The critical coupling of a finite-range well in four dimensions

A particle in four dimensions has H = p² − λv, with ħ = 1, v = (1 − 2r)² for r < 1 and v = 0 beyond. Enclose the coupling λ₁ above which it has a negative level.

Bounds are rounded outwards (lower ones down, upper ones up), and β is rounded up. Gaps and percentages come from the rounded numbers as printed.

The lowest state f is radial. Here ∇²f = f″ + 3f′/r, with weight r³. At zero energy f ∝ 1/r² outside, so f′(1) = −2f(1). Let G invert f ↦ −∇²f; here Grⁿ = ((n + 4)/2 − rⁿ⁺²)/((n + 2)(n + 4)). Then 1/λ₁ is the top eigenvalue of the positive Birman–Schwinger operator K = Gv. The trace of K is (Gv)(0) = 1/4 − 2/3 + 1/2 = 1/12, so λ₁ ≥ 12.

For f > 0 and g = Kf, −∇²g = vf, so Barta's inequality and the Rayleigh quotient of g give inf f/g ≤ λ₁ ≤ ∫vfg/∫vg². Integrals use ∫rⁿ = 1/(n + 4) with the weight.

With f = 1, vf = 1 − 4r + 4r² and g = (1/120)h, where h = 10 − 15r² + 32r³ − 20r⁴.
  (10 − 15r² + 32r³ − 20r⁴)(f/g − 12) = 180r² − 384r³ + 240r⁴ = 240r²(r − 4/5)² + 132r²/5 ≥ 0
  ∫vfh = 5/2 − 8 + 25/6 + 92/7 − 26 + 208/9 − 8 = 58/63
  ∫vh² = 25 − 80 + 50/3 + 1840/7 − 3935/8 + 2300/9 + 2382/5 − 1056 + 3004/3 − 6720/13 + 800/7 = 239159/32760
So λ₁ ≥ 12 and λ₁ ≤ 120·(58/63)/(239159/32760) < 15.1331.

By the trace, K's other eigenvalues are at most 1/12 − 239159/3619200 ≤ 0.018 = β. This f has ∫vf² = 1/4 − 4/5 + 2/3 = 7/60, and Temple's inequality for K gives λ₁ ≥ (∫vfg − β∫vf²)/(∫vg² − β∫vfg) = (29/3780 − 0.018·(7/60))/(239159/471744000 − 0.018·(29/3780)) > 15.1053.

So 15.1053 ≤ λ₁ ≤ 15.1331, a gap of 0.18% of λ₁ itself. Numerically (uncertified) λ₁ ≈ 15.12801. On the same scale the lower bounds 12.0000, 12.0000 and 15.1053 miss it by 21%, 21% and 0.15%, and the upper by 0.034%.